Landau levels with both Rashba and Dresselhaus coupling

An electron in the continuum plane has H = ½π² + 0.4(σ_xπ_y − σ_yπ_x) + ½(σ_xπ_x − σ_yπ_y) − 0.1σ_z, with π = p + ½(−y, x) for a field B = 1, Pauli matrices σ and ħ = m = e = 1. With n the Landau index, the parity (−1)ⁿσ_z is conserved. Enclose E, the second Landau level of parity −1.

Bounds, including intermediate ones, are rounded outwards (lower ones down, upper ones up). Relative gaps and percentages come from the printed numbers.

The state (n, σ_z) has energy (n + ½) − 0.1σ_z. The Rashba term joins (n, ↑) to (n + 1, ↓), with the squared element 2·1·0.4²(n + 1) = 0.32(n + 1). The Dresselhaus term joins (n, ↓) to (n + 1, ↑), with ½(n + 1). The sector is a chain with energies aᵢ and bonds bᵢ from i to i + 1:
i | n, spin | aᵢ | bᵢ²
0 | 0, ↓ | 0.6 | 0.5
1 | 1, ↑ | 1.4 | 0.64
2 | 2, ↓ | 2.6 | 1.5
3 | 3, ↑ | 3.4 | 1.28
4 | 4, ↓ | 4.6 | 2.5
5 | 5, ↑ | 5.4 | 1.92
6 | 6, ↓ | 6.6 | 3.5
7 | 7, ↑ | 7.4 | 2.56
8 | 8, ↓ | 8.6 | 4.5
9 | 9, ↑ | 9.4 | 3.2

Cutting the chain gives upper bounds. For lower bounds, Cauchy–Schwarz trades each bond b of the tail for shifts −w and −b²/w of its two sites. If the tail then stays above ε, there are at most as many levels below ε as negative pivots dᵢ = aᵢ − ε − bᵢ²/dᵢ₊₁.

Keep 4 sites, with w alternating between 0.47 and 0.67 from b₃ on. Site 4 becomes 4.6 − 0.67 − 1.28/0.47 ≥ 1.206, and site 5 becomes 5.4 − 0.47 − 2.5/0.67 ≥ 1.198. Every two sites these rise by 0.64 and 0.51. At ε = 1.169:
  d₃ = 2.231 − 0.47 ≈ 1.761
  d₂ = 1.431 − 1.5/1.761 ≈ 0.5792
  d₁ = 0.231 − 0.64/0.5792 ≈ −0.874
  d₀ = −0.569 + 0.5/0.874 ≈ 0.0031
With one negative pivot, E ≥ 1.169. The plain cut at ε = 1.236 has
  d₃ = 2.164
  d₂ = 1.364 − 1.5/2.164 ≈ 0.671
  d₁ = 0.164 − 0.64/0.671 ≈ −0.790
  d₀ = −0.636 + 0.5/0.790 ≈ −0.0031
With two negative pivots, E ≤ 1.236.

Keep 8 sites, with w alternating between 0.38 and 0.58 from b₇ on. Site 8 becomes 8.6 − 0.58 − 2.56/0.38 ≥ 1.283157, and site 9 becomes 9.4 − 0.38 − 4.5/0.58 ≥ 1.261379. Every two sites these rise by 0.32 and 0.28. At ε = 1.171418:
  d₇ = 6.228582 − 0.38 ≈ 5.84858
  d₆ = 5.428582 − 3.5/5.84858 ≈ 4.830146
  d₅ = 4.228582 − 1.92/4.830146 ≈ 3.8310785
  d₄ = 3.428582 − 2.5/3.8310785 ≈ 2.77602424
  d₃ = 2.228582 − 1.28/2.77602424 ≈ 1.76749093
  d₂ = 1.428582 − 1.5/1.76749093 ≈ 0.57992135
  d₁ = 0.228582 − 0.64/0.57992135 ≈ −0.87501593
  d₀ = −0.571418 + 0.5/0.87501593 ≈ 0.00000017
With one negative pivot, E ≥ 1.171418. The plain cut at ε = 1.171432 has
  d₇ = 6.228568
  d₆ = 5.428568 − 3.5/6.228568 ≈ 4.8666410852
  d₅ = 4.228568 − 1.92/4.8666410852 ≈ 3.8340453783
  d₄ = 3.428568 − 2.5/3.8340453783 ≈ 2.7765152063
  d₃ = 2.228568 − 1.28/2.7765152063 ≈ 1.7675584593
  d₂ = 1.428568 − 1.5/1.7675584593 ≈ 0.5799397738
  d₁ = 0.228568 − 0.64/0.5799397738 ≈ −0.874994868
  d₀ = −0.571432 + 0.5/0.874994868 ≈ −0.000000077
With two negative pivots, E ≤ 1.171432.

In exact arithmetic, with gaps relative to the cyclotron energy 1:
sites | first w | lower | upper | relative gap | seconds
2 | 0.93 | 0.93 | 1.82 | 0.89 | 0.03
3 | 0.87 | 1.16 | 1.45 | 0.29 | 0.04
4 | 0.47 | 1.169 | 1.236 | 0.067 | 0.03
5 | 0.66 | 1.171 | 1.186 | 0.015 | 0.04
6 | 0.4 | 1.1714 | 1.1731 | 0.0017 | 0.04
8 | 0.38 | 1.171418 | 1.171432 | 1.4e-5 | 0.04
10 | 0.37 | 1.171418306 | 1.171418362 | 5.6e-8 | 0.04

The eigenstate's weights on sites 0 to 7 are about 0.27701, 0.18090, 0.34425, 0.16529, 0.02745, 0.00468, 3.8e-4 and 3.9e-5 (uncertified). They give ⟨σ_z⟩ ≈ −0.298. Second-order perturbation theory from site 1 gives 1.4 + 0.5/0.8 − 0.64/1.2 ≈ 1.492, which is above the best upper bound by 32% of 1.

The first three levels of each parity:
parity | level | lower | upper
+1 | 1 | 0.08461 | 0.08462
+1 | 2 | 1.00753 | 1.00754
+1 | 3 | 2.12018 | 2.12019
−1 | 1 | 0.09350 | 0.09351
−1 | 2 | 1.17141 | 1.17142
−1 | 3 | 2.05496 | 2.05497
The ground level has parity +1, and the first gap lies between 0.00888 and 0.00890, against 0.2 without spin–orbit coupling.